Testing ten moments of two boson modes

The a are boson annihilation operators. Does any state have these means?
  (a) ⟨a₂²⟩ = 0.3, ⟨a₂³⟩ = −0.2, ⟨a₁a₂³⟩ = 0.1, ⟨a₂†a₂⟩ = 0.5, ⟨a₂†a₂²⟩ = −0.1, ⟨a₂†a₂³⟩ = 0.3, ⟨a₂†a₁a₂⟩ = 0.2, ⟨a₂†²a₂²⟩ = 0.2, ⟨a₂†a₁a₂²⟩ = −0.7, ⟨a₁†a₂†a₁a₂⟩ = 0.9
  (b) ⟨a₂²⟩ = 0.4, ⟨a₂³⟩ = 0.3, ⟨a₁a₂³⟩ = 0.3, ⟨a₂†a₂⟩ = 0.85, ⟨a₂†a₂²⟩ = 0.1, ⟨a₂†a₂³⟩ = 0.1, ⟨a₂†a₁a₂⟩ = 0.1, ⟨a₂†²a₂²⟩ = 0.9, ⟨a₂†a₁a₂²⟩ = −0.6, ⟨a₁†a₂†a₁a₂⟩ = 0.25
  (c) ⟨a₂²⟩ = −0.1, ⟨a₂³⟩ = −0.1, ⟨a₁a₂³⟩ = 0.1, ⟨a₂†a₂⟩ = 1.05, ⟨a₂†a₂²⟩ = −0.7, ⟨a₂†a₂³⟩ = −0.2, ⟨a₂†a₁a₂⟩ = 0, ⟨a₂†²a₂²⟩ = 0, ⟨a₂†a₁a₂²⟩ = −0.2, ⟨a₁†a₂†a₁a₂⟩ = 0.05
  (d) ⟨a₂²⟩ = −0.08, ⟨a₂³⟩ = 0, ⟨a₁a₂³⟩ = −0.2, ⟨a₂†a₂⟩ = 0.22, ⟨a₂†a₂²⟩ = 0.26, ⟨a₂†a₂³⟩ = 0.2, ⟨a₂†a₁a₂⟩ = 0, ⟨a₂†²a₂²⟩ = 0.16, ⟨a₂†a₁a₂²⟩ = 0.3, ⟨a₁†a₂†a₁a₂⟩ = 0.3

(a) For A = x₁·a₂ + x₂·a₁a₂ + x₃·a₂†² + x₄·a₂†a₂ with real x, every state has ⟨A†A⟩ = xᵀMx ≥ 0. Here Mᵢⱼ is the real part of ⟨Oᵢ†Oⱼ⟩, for the operators O in A. The given means are real, so the adjoint of each operator has the same mean:
  M₁₁ = ⟨a₂†a₂⟩; M₁₂ = ⟨a₂†a₁a₂⟩; M₁₃ = ⟨a₂³⟩; M₁₄ = ⟨a₂†a₂²⟩
  M₂₂ = ⟨a₁†a₂†a₁a₂⟩; M₂₃ = ⟨a₁a₂³⟩; M₂₄ = ⟨a₂†a₁a₂²⟩
  M₃₃ = 2 + 4⟨a₂†a₂⟩ + ⟨a₂†²a₂²⟩; M₃₄ = 2⟨a₂²⟩ + ⟨a₂†a₂³⟩
  M₄₄ = ⟨a₂†a₂⟩ + ⟨a₂†²a₂²⟩
With the given numbers, M = [[0.5, 0.2, −0.2, −0.1], [0.2, 0.9, 0.1, −0.7], [−0.2, 0.1, 4.2, 0.9], [−0.1, −0.7, 0.9, 0.7]]. No principal 2 × 2 minor is negative. Completing squares,
  10xᵀMx = (1/5)(5x₁ + 2x₂ − 2x₃ − x₄)² + (1/170)(−33x₂ + 43x₃ + 34x₄)² + (1/2074)(61x₂ + 345x₃)² − (1651/61)x₃².

The squared forms are independent, so a negative coefficient makes xᵀMx negative for some x, and no state has these means. For example, A = a₂ − 2a₁a₂ − 3a₂†a₂ + a₂†² demands 2 − 12⟨a₂²⟩ + 14⟨a₂†a₂⟩ − 4⟨a₂†a₁a₂⟩ + 2⟨a₂³⟩ − 6⟨a₂†a₂²⟩ − 4⟨a₁a₂³⟩ + 12⟨a₂†a₁a₂²⟩ + 4⟨a₁†a₂†a₁a₂⟩ − 6⟨a₂†a₂³⟩ + 10⟨a₂†²a₂²⟩ ≥ 0, but 2 − 12·0.3 + 14·0.5 − 4·0.2 + 2·(−0.2) − 6·(−0.1) − 4·0.1 + 12·(−0.7) + 4·0.9 − 6·0.3 + 10·0.2 = −0.2.

(b) With the given numbers, M = [[0.85, 0.1, 0.3, 0.1], [0.1, 0.25, 0.3, −0.6], [0.3, 0.3, 6.3, 0.9], [0.1, −0.6, 0.9, 1.75]]. Completing squares,
  20xᵀMx = (1/5)(2x₁ + 5x₂ + 6x₃ − 12x₄)² + (1/155)(34x₁ + 162x₃ + 31x₄)² + (1/8401)(271x₁ − 990x₃)² − (45306/271)x₃².

No state has these means: A = a₂ − 7a₁a₂ − 3a₂†a₂ + a₂†² demands 2 − 12⟨a₂²⟩ + 14⟨a₂†a₂⟩ − 14⟨a₂†a₁a₂⟩ + 2⟨a₂³⟩ − 6⟨a₂†a₂²⟩ − 14⟨a₁a₂³⟩ + 42⟨a₂†a₁a₂²⟩ + 49⟨a₁†a₂†a₁a₂⟩ − 6⟨a₂†a₂³⟩ + 10⟨a₂†²a₂²⟩ ≥ 0, but 2 − 12·0.4 + 14·0.85 − 14·0.1 + 2·0.3 − 6·0.1 − 14·0.3 + 42·(−0.6) + 49·0.25 − 6·0.1 + 10·0.9 = −1.05.

(c) With the given numbers, M = [[1.05, 0, −0.1, −0.7], [0, 0.05, 0.1, −0.2], [−0.1, 0.1, 6.2, −0.4], [−0.7, −0.2, −0.4, 1.05]]. Completing squares,
  20xᵀMx = (x₂ + 2x₃ − 4x₄)² + (1/5)(−14x₁ + 5x₄)² + (1/30)(−x₁ + 60x₃)² − (547/30)x₁².

No state has these means: A = a₂ + 3a₁a₂ + a₂†a₂ demands 2⟨a₂†a₂⟩ + 6⟨a₂†a₁a₂⟩ + 2⟨a₂†a₂²⟩ + 6⟨a₂†a₁a₂²⟩ + 9⟨a₁†a₂†a₁a₂⟩ + ⟨a₂†²a₂²⟩ ≥ 0, but 2·1.05 + 2·(−0.7) + 6·(−0.2) + 9·0.05 = −0.05.

(d) With the given numbers, M = [[0.22, 0, 0, 0.26], [0, 0.3, −0.2, 0.3], [0, −0.2, 3.04, 0.04], [0.26, 0.3, 0.04, 0.38]]. Completing squares,
  50xᵀMx = (1/11)(11x₁ + 13x₄)² + (5/3)(3x₂ − 2x₃ + 3x₄)² + (4/327)(109x₃ + 9x₄)² − (14813/1199)x₄².

No state has these means: A = a₂ + a₁a₂ − a₂†a₂ demands 2⟨a₂†a₂⟩ + 2⟨a₂†a₁a₂⟩ − 2⟨a₂†a₂²⟩ − 2⟨a₂†a₁a₂²⟩ + ⟨a₁†a₂†a₁a₂⟩ + ⟨a₂†²a₂²⟩ ≥ 0, but 2·0.22 − 2·0.26 − 2·0.3 + 0.3 + 0.16 = −0.22.